Building Bazley's bound for ¹Σ⁺, ³Σ⁺ and ³Π in BeLiH⁶⁺ (line with spacings R and 2R, R = 1 bohr)

Two electrons move in the continuum around fixed nuclei: H, Be and Li lie on a line in that order, with spacings R and 2R, where R = 1. In atomic units Ĥ = h₁ + h₂ + 1/r₁₂, with h = −∇²/2 − 1/r_H − 4/r_Be − 3/r_Li. Energies omit the nuclear repulsion, 4/1 + 12/2 + 3/3 = 11. The point group is C∞v, of whose rotations about the z axis only multiples of 45° are used to sort the states. In each of the sectors ¹Σ⁺ (totally symmetric), ³Σ⁺ and ³Π (transforming like x), the levels are E₀ ≤ E₁ ≤ …, with each multiplet counted once. Which configurations carry the lower bound on E₀?

Bounds are rounded outwards (lower ones down, upper ones up). Gaps and percentages come from the printed numbers.

The states of h below −2.05 are counted by the eigenvalues above 1 of its Birman–Schwinger kernel. Expanding that in 1518 Sturmians, with a bound on the rest, shows that eigenvalue number 19 is at most 0.954, so there are only 18: 8×σ + 4×π + δ. Gaussian orbitals |i⟩ approximate those, and 2×π + 4×σ more, marked °, allow for correlation. Bounds on their residuals prove h ≥ Σ eᵢ|i⟩⟨i| − 2.05(1 − P), where P projects on all 26. These are the main ones used below, with their radius about the centre of charge, their mean inverse distance from each kind of centre (which shows where they sit) and their e:

orbital | √⟨r²⟩ | ⟨1/r_H⟩ | ⟨1/r_Be⟩ | ⟨1/r_Li⟩ | e
1σ | 0.764 | 1.01 | 4.00 | 0.50 | −10.504
2σ | 1.43 | 0.34 | 0.53 | 2.94 | −6.874
3σ | 1.40 | 1.34 | 1.13 | 0.60 | −4.620
4σ | 1.46 | 0.83 | 1.18 | 0.67 | −4.178
1π | 1.3 | 0.72 | 1.08 | 0.51 | −4.164
2π | 1.8 | 0.47 | 0.61 | 0.80 | −3.164
5σ | 2.2 | 0.47 | 0.51 | 0.73 | −2.880
6σ | 2.1 | 0.63 | 0.60 | 0.74 | −2.595
3π | 2.5 | 0.55 | 0.60 | 0.39 | −2.324
7σ | 2.6 | 0.56 | 0.60 | 0.51 | −2.316
8σ | 2.9 | 0.48 | 0.60 | 0.39 | −2.172
4π | 2.4 | 0.47 | 0.52 | 0.53 | −2.149
5π° | 1.8 | 0.47 | 0.83 | 1.19 | −1.489
10σ° | 1.5 | 1.42 | 1.61 | 0.77 | −0.817
6π° | 1.8 | 0.67 | 1.52 | 0.69 | −0.582
11σ° | 1.8 | 1.04 | 1.32 | 1.23 | −0.377
12σ° | 1.5 | 0.98 | 3.58 | 0.59 | −0.012

Without repulsion a configuration has its bare energy, the sum of its e. A state with an electron outside P is only known to lie above −10.504 − 2.05 = −12.554, a ceiling on every bound from these orbitals. Bazley's projection restores part of the repulsion: by Cauchy–Schwarz, 1/r₁₂ is at least the operator that is (Q r₁₂ Q)⁻¹ on a set Q of configurations and 0 elsewhere, so that replacement lowers every level. A bound is set either by an eigenvalue of the matrix inside Q or by something left outside. Q starts from the lowest configuration. Each later step adds the lowest one outside if that holds the bound down, and otherwise the one that gains most at that step. The first few give a certificate: with their bare energies D on a diagonal and a rounded matrix M ≥ Q r₁₂ Q, completing squares in D + M⁻¹ − x leaves as many negative ones as there are eigenvalues below x. That is done with the exact M⁻¹ and shown rounded, without terms under 0.0005, and rounding M and x can leave it a little below the table's row for the same configurations. The conclusions use each table's last row, and not these short certificates.

¹Σ⁺ has 12·13/2 (σ⊗σ) + 6·7/2 (π⊗π) + 1·2/2 (δ⊗δ) = 100 configurations. From above, 256 correlated Gaussians give −18.6618, which leaves 2.3462 to recover from bare (1σ)².

added to Q | its bare energy | bound set by | E₀ ≥ | recovered
(1σ)² | −10.504 − 10.504 = −21.008 | Q's matrix | −19.181 | 77.9%
1σ 4σ | −10.504 − 4.178 = −14.682 | Q's matrix | −19.116 | 80.6%
1σ 12σ° | −10.504 − 0.012 = −10.516 | Q's matrix | −19.066 | 82.8%
1σ 8σ | −10.504 − 2.172 = −12.676 | Q's matrix | −19.019 | 84.8%
1σ 11σ° | −10.504 − 0.377 = −10.881 | Q's matrix | −19.005 | 85.4%
1σ 10σ° | −10.504 − 0.817 = −11.321 | Q's matrix | −18.993 | 85.9%
1σ 6σ | −10.504 − 2.595 = −13.099 | Q's matrix | −18.985 | 86.2%
all 100 |  | Q's matrix | −18.880 | 90.7%

For the first three, with x = −19.071:

rows of M | rows of M⁻¹, to four decimals | diagonal of D + M⁻¹ − x
0.548  −0.172  −0.107 | 1.9591  0.2798  0.2380 | 0.0221
−0.172  1.365  −0.189 | 0.2798  0.7904  0.1626 | 5.1794
−0.107  −0.189  1.103 | 0.2380  0.1626  0.9576 | 9.5126

The quadratic form is about 9.513(v₃ + 0.025v₁ + 0.017v₂)² + 5.177(v₂ + 0.053v₁)² + 0.0015v₁². Outside Q nothing is below 1σ 2σ at −17.378, so E₀ ≥ −19.071, against the table's −19.066.

³Σ⁺ has 12·11/2 (σ⊗σ) + 6·5/2 (π⊗π) = 81 configurations. From above, 256 correlated Gaussians give −16.8581, which leaves 0.5199 to recover from bare 1σ 2σ.

added to Q | its bare energy | bound set by | E₀ ≥ | recovered
1σ 2σ | −10.504 − 6.874 = −17.378 | Q's matrix | −16.884 | 95.0%
2σ 3σ | −6.874 − 4.620 = −11.494 | Q's matrix | −16.880 | 95.8%
1σ 5σ | −10.504 − 2.880 = −13.384 | Q's matrix | −16.876 | 96.6%
1σ 3σ | −10.504 − 4.620 = −15.124 | Q's matrix | −16.873 | 97.1%
1σ 4σ | −10.504 − 4.178 = −14.682 | Q's matrix | −16.870 | 97.7%
2σ 10σ° | −6.874 − 0.817 = −7.691 | Q's matrix | −16.869 | 97.9%
2σ 7σ | −6.874 − 2.316 = −9.190 | Q's matrix | −16.868 | 98.1%
all 81 |  | Q's matrix | −16.865 | 98.7%

For the first three, with x = −16.879:

rows of M | rows of M⁻¹, to four decimals | diagonal of D + M⁻¹ − x
2.03  −0.20  −0.20 | 0.5009  0.0430  0.0414 | 0.0019
−0.20  2.32  0.01 | 0.0430  0.4347  0.0018 | 5.8197
−0.20  0.01  2.41 | 0.0414  0.0018  0.4184 | 3.9134

The quadratic form is about 5.820(v₂ + 0.007v₁)² + 3.913(v₃ + 0.011v₁)² + 0.0012v₁². Outside Q nothing is below 1σ 3σ at −15.124, so E₀ ≥ −16.879, against the table's −16.876.

³Π has 12·6 (σ⊗π) + 6·1 (π⊗δ) = 78 configurations. From above, 256 correlated Gaussians give −13.7694, which leaves 0.8986 to recover from bare 1σ 1π.

added to Q | its bare energy | bound set by | E₀ ≥ | recovered
1σ 1π | −10.504 − 4.164 = −14.668 | Q's matrix | −13.865 | 89.4%
1σ 3π | −10.504 − 2.324 = −12.828 | Q's matrix | −13.849 | 91.1%
1σ 6π° | −10.504 − 0.582 = −11.086 | Q's matrix | −13.837 | 92.5%
1σ 4π | −10.504 − 2.149 = −12.653 | Q's matrix | −13.831 | 93.1%
4σ 1π | −4.178 − 4.164 = −8.342 | Q's matrix | −13.825 | 93.8%
1σ 5π° | −10.504 − 1.489 = −11.993 | Q's matrix | −13.819 | 94.5%
1σ 2π | −10.504 − 3.164 = −13.668 | Q's matrix | −13.814 | 95.0%
all 78 |  | Q's matrix | −13.792 | 97.5%

For the first three, with x = −13.838:

rows of M | rows of M⁻¹, to four decimals | diagonal of D + M⁻¹ − x
1.246  −0.281  −0.142 | 0.8444  0.1278  0.1139 | 0.0144
−0.281  2.213  −0.400 | 0.1278  0.4941  0.1438 | 1.5041
−0.142  −0.400  1.501 | 0.1139  0.1438  0.7153 | 3.4673

The quadratic form is about 3.467(v₃ + 0.033v₁ + 0.041v₂)² + 1.498(v₂ + 0.082v₁)² + 0.0005v₁². Outside Q nothing is below 1σ 2π at −13.668, so E₀ ≥ −13.838, against the table's −13.837.

Taking out of the full Q every configuration with an orbital of one symmetry lowers the bounds by:

orbitals | ¹Σ⁺ | ³Σ⁺ | ³Π
σ | 2.128 (to bare (1σ)²) | 0.513 (to bare 1σ 2σ) | 0.876 (to bare 1σ 1π)
π | 0.045 | 0.001 | 0.876 (to bare 1σ 1π)
δ | under 0.001 | unused | 0.002

The full bounds took 27 s. In the vector that attains each (uncertified), the slack comes from the projected repulsion and from replacing h by e. Those two parts reach from the unrounded bound up to that vector's own true energy, and so need not add up to the gap to the Gaussians' upper bound. That gap is also given relative to the ionization energy (the ion's ground energy, from a separate trial function, less this level's upper bound: −10.502 + 18.661 = 8.159 for ¹Σ⁺, −10.502 + 16.858 = 6.356 for ³Σ⁺, −10.502 + 13.769 = 3.267 for ³Π).

sector | leading weights | true − projected repulsion | ⟨h₁ + h₂⟩ − bare | gap
¹Σ⁺ | (1σ)² 0.989, 1σ 4σ 0.0062, 1σ 12σ° 0.0015 | 2.2765 − 2.0493 = 0.2272 | 0.0128 | 0.2182 (2.7%)
³Σ⁺ | 1σ 2σ 0.998, 1σ 3σ 0.00058, 1σ 4σ 0.00034 | 0.5132 − 0.5098 = 0.0034 | 0.0034 | 0.0069 (0.11%)
³Π | 1σ 1π 0.952, 1σ 2π 0.034, 1σ 3π 0.0084 | 0.8319 − 0.8120 = 0.0199 | 0.0087 | 0.0226 (0.69%)